Handy–Bessis bounds for the asymmetric double well x⁶ − 3x³ − 3x²

A particle on the whole line has H = ½p² + V, with V = x⁶ − 3x³ − 3x² and ħ = m = 1. V has a local minimum of −6.84 at x ≈ 1.31; a local minimum of −0.386 at x ≈ −0.587; a local maximum of 0 at x = 0. Bound the lowest level, E₀.

Bounds, including derived ones, are rounded outwards (lower ones down, upper ones up). Widths come from the printed numbers.

The lowest state has no node, so μₜ = ∫xᵗψ dx are the moments of a positive measure. For a test function h, (H − E)h = R with
  R = −0.5h″ + (x⁶ − 3x³ − 3x² − E)h.
At E = E₀, ∫Rψ dx = 0. Taking h = xᵗ gives
  μₜ₊₆ − 3μₜ₊₃ − 3μₜ₊₂ − Eμₜ − 0.5t(t − 1)μₜ₋₂ = 0
With μ₀ = 1, in terms of E, μ₁, μ₂, μ₃, μ₄ and μ₅,
  μ₆ = E + 3μ₂ + 3μ₃
  μ₇ = Eμ₁ + 3μ₃ + 3μ₄
  μ₈ = 1 + Eμ₂ + 3μ₄ + 3μ₅
  μ₉ = 3E + 3μ₁ + 9μ₂ + 9μ₃ + Eμ₃ + 3μ₅

Their Hankel matrix must be positive. For instance,
  μ₄μ₆ − μ₅² = Eμ₄ + 3μ₂μ₄ + 3μ₃μ₄ − μ₅² ≥ 0
  μ₆μ₈ − μ₇² = E + 3μ₂ + E²μ₂ + 3μ₃ + 3Eμ₄ + 3Eμ₅ − E²μ₁² − 6Eμ₁μ₃ − 6Eμ₁μ₄ + 3Eμ₂² + 3Eμ₂μ₃ + 9μ₂μ₄ + 9μ₂μ₅ − 9μ₃² − 9μ₃μ₄ + 9μ₃μ₅ − 9μ₄² ≥ 0
Where that fails, some h has R > 0, which the integral above forbids at E₀. At E = −5,
  h = x⁶ − 40x³ + 85x² − 51x + 20.8
  h″ = 30x⁴ − 240x + 170
  R = x¹² − 43x⁹ + 82x⁸ − 51x⁷ + 145.8x⁶ − 135x⁵ − 117x⁴ − 109.4x³ + 362.6x² − 135x + 19
R is positive, with minimum 0.46 at x ≈ 1.31. As h > 0 too, the local energy E + R/h exceeds E, and E₀ > −5 (Barta).
At E = −1.5,
  h = x⁸ − 4x⁷ + 12x⁵ − x⁴ − 13x³ + 2x² − 9.4x + 5
  h″ = 56x⁶ − 168x⁵ + 240x³ − 12x² − 78x + 4
  R = x¹⁴ − 4x¹³ + 9x¹¹ + 8x¹⁰ − x⁹ − 32.5x⁸ − 48.4x⁷ + 19x⁶ + 135x⁵ + 20.7x⁴ − 126.3x³ − 6x² + 24.9x + 5.5
R is positive, with minimum 0.31 at x ≈ 0.787. Here h changes sign at x ≈ 0.462 and 1.78. Kept only where h < 0, so that hR < 0, the test function is a trial state of energy below E, so E₀ < −1.5.
The table has the best bounds found as more moments are used, each with an exactly checked h. Diagonalization guides the search for E. The interval's width is relative to the first excitation energy, E₁ − E₀ ≈ 3.92.

moments up to | matrix size | E₀ | width | seconds
x⁶ | 4 | ≥ −6.9 | — | 0.03
x⁸ | 5 | ≥ −6.9 | — | 0.03
x¹⁰ | 6 | ≥ −5.2 | — | 0.04
x¹² | 7 | [−4.5, 0.6] | 1.3 | 0.06
x¹⁴ | 8 | [−4.5, −2.0] | 0.64 | 0.04
x¹⁶ | 9 | [−4.0, −2.8] | 0.31 | 0.04
x²⁰ | 11 | [−3.55, −3.27] | 0.071 | 0.05
x²⁴ | 13 | [−3.410, −3.349] | 0.016 | 0.09
x²⁸ | 15 | [−3.401, −3.3885] | 0.0032 | 0.1
x³² | 17 | [−3.3937, −3.3914] | 5.9×10⁻⁴ | 0.2
x⁴⁰ | 21 | [−3.392521, −3.392456] | 1.7×10⁻⁵ | 0.3

Any positive factor may multiply both the measure and the test function, which changes the recursion. With moments up to x²⁰, and factors scaled to the diagonalized state's size:

factor | E₀ | width
exp(−0.07x²) | [−3.53, −3.26] | 0.069
exp(−0.2x²) | [−3.49, −3.24] | 0.064
exp(−0.5x²) | [−3.442, −3.25] | 0.049
exp(−0.02x⁴) | [−3.50, −3.29] | 0.054
exp(−0.06x⁴) | [−3.431, −3.32] | 0.028
exp(−0.14x⁴) | [−3.399, −3.372] | 0.0069

With the factor exp(−0.14x⁴),
  R = −0.5h″ + 0.56x³h′ + (0.8432x⁶ − 3x³ − 2.16x² − E)h
  0.8432μₜ₊₆ − 3μₜ₊₃ + 0.08(7t − 27)μₜ₊₂ − Eμₜ − 0.5t(t − 1)μₜ₋₂ = 0
At E = −3.6,
  h = x⁸ − 7x⁶ − 2x⁵ + 14x⁴ + 3x³ + 3.7x² + 2x + 4.9
  h′ = 8x⁷ − 42x⁵ − 10x⁴ + 56x³ + 9x² + 7.4x + 2
  h″ = 56x⁶ − 210x⁴ − 40x³ + 168x² + 18x + 7.4
  R = 0.8432x¹⁴ − 5.9024x¹² − 4.6864x¹¹ + 14.1248x¹⁰ + 23.5296x⁹ + 4.31984x⁸ − 41.5936x⁷ − 56.94832x⁶ − 19.74x⁵ + 145.552x⁴ + 12.9x³ − 81.264x² − 1.8x + 13.94
R is positive, with minimum 0.078 at x ≈ 0.653. Also h > 0, so E₀ > −3.6.
At E = −2.7,
  h = x⁸ − 10x⁷ + 20x⁶ + 40x⁵ − 30x⁴ − 80x³ − 17x² − 60x − 2
  h′ = 8x⁷ − 70x⁶ + 120x⁵ + 200x⁴ − 120x³ − 240x² − 34x − 60
  h″ = 56x⁶ − 420x⁵ + 600x⁴ + 800x³ − 360x² − 480x − 34
  R = 0.8432x¹⁴ − 8.432x¹³ + 16.864x¹² + 30.728x¹¹ + 7.024x¹⁰ − 145.056x⁹ − 107.6344x⁸ + 38.008x⁷ + 261.9136x⁶ + 407.4x⁵ − 183.32x⁴ − 514x³ + 138.42x² + 78x + 11.6
R is positive, with minimum 0.99 at x ≈ 0.789. Here h changes sign at x ≈ −0.0336 and 1.81, so E₀ < −2.7.

moments up to | E₀ with this factor | width | seconds
x⁶ | ≥ −6.3 | — | 0.02
x⁸ | [−5.1, 0.7] | 1.5 | 0.04
x¹⁰ | [−4.9, −1.8] | 0.79 | 0.04
x¹² | [−4.0, −2.4] | 0.41 | 0.03
x¹⁴ | [−3.52, −2.89] | 0.16 | 0.03
x¹⁶ | [−3.52, −3.30] | 0.056 | 0.05
x²⁰ | [−3.399, −3.372] | 0.0069 | 0.06
x²⁴ | [−3.3948, −3.3918] | 7.7×10⁻⁴ | 0.09
x²⁸ | [−3.39256, −3.39226] | 7.7×10⁻⁵ | 0.1
x³² | [−3.392491, −3.392463] | 7.1×10⁻⁶ | 0.2
x⁴⁰ | [−3.39247492, −3.39247470] | 5.6×10⁻⁸ | 0.3

E₀ is concave in the coefficient of x³ in V, with slope ⟨x³⟩. The same method gives E₀ ≥ −3.4986202 at −3.06 and E₀ ≥ −3.2880392 at −2.94. The chords to E₀ ≤ −3.39247470 at −3 put ⟨x³⟩ in [1.740, 1.770], and diagonalization gives 1.755.

Let E* be the lowest level for V = x⁶ − 1.5x³ − 3x². With test functions exp(−0.14x⁴) h,
  R = −0.5h″ + 0.56x³h′ + (0.8432x⁶ − 1.5x³ − 2.16x² − E)h
  0.8432μₜ₊₆ − 1.5μₜ₊₃ + 0.08(7t − 27)μₜ₊₂ − Eμₜ − 0.5t(t − 1)μₜ₋₂ = 0
  μ₆ = (1250E + 2700μ₂ + 1875μ₃)/1054
  μ₇ = (1250Eμ₁ + 2000μ₃ + 1875μ₄)/1054
  μ₈ = (1250 + 1250Eμ₂ + 1300μ₄ + 1875μ₅)/1054
At E = −1.9,
  h = x⁶ − 2x⁵ − 4x⁴ + 4x³ + 8x² + 5.4
  h′ = 6x⁵ − 10x⁴ − 16x³ + 12x² + 16x
  h″ = 30x⁴ − 40x³ − 48x² + 24x + 16
  R = 0.8432x¹² − 1.6864x¹¹ − 3.3728x¹⁰ + 1.8728x⁹ + 10.9456x⁸ + 4.72x⁷ + 0.13328x⁶ − 17.72x⁵ − 30.92x⁴ + 19.5x³ + 27.536x² − 12x + 2.26
R is positive, with minimum 0.76 at x ≈ 1.14. Also h > 0, so E* > −1.9.
At E = 0,
  h = x⁴ + 2x³ − 2x² − 7x − 2
  h′ = 4x³ + 6x² − 4x − 7
  h″ = 12x² + 12x − 4
  R = 0.8432x¹⁰ + 1.6864x⁹ − 1.6864x⁸ − 7.4024x⁷ − 4.6064x⁶ + 2.04x⁵ + 12.58x⁴ + 14.2x³ − 1.68x² − 6x + 2
R is positive, with minimum 0.49 at x ≈ 0.347. Here h changes sign at x ≈ −0.324 and 1.76, so E* < 0.
Moments up to x⁴⁰ put E* in [−1.29251941, −1.29251931], and E* − E₀ in [2.09995529, 2.09995561].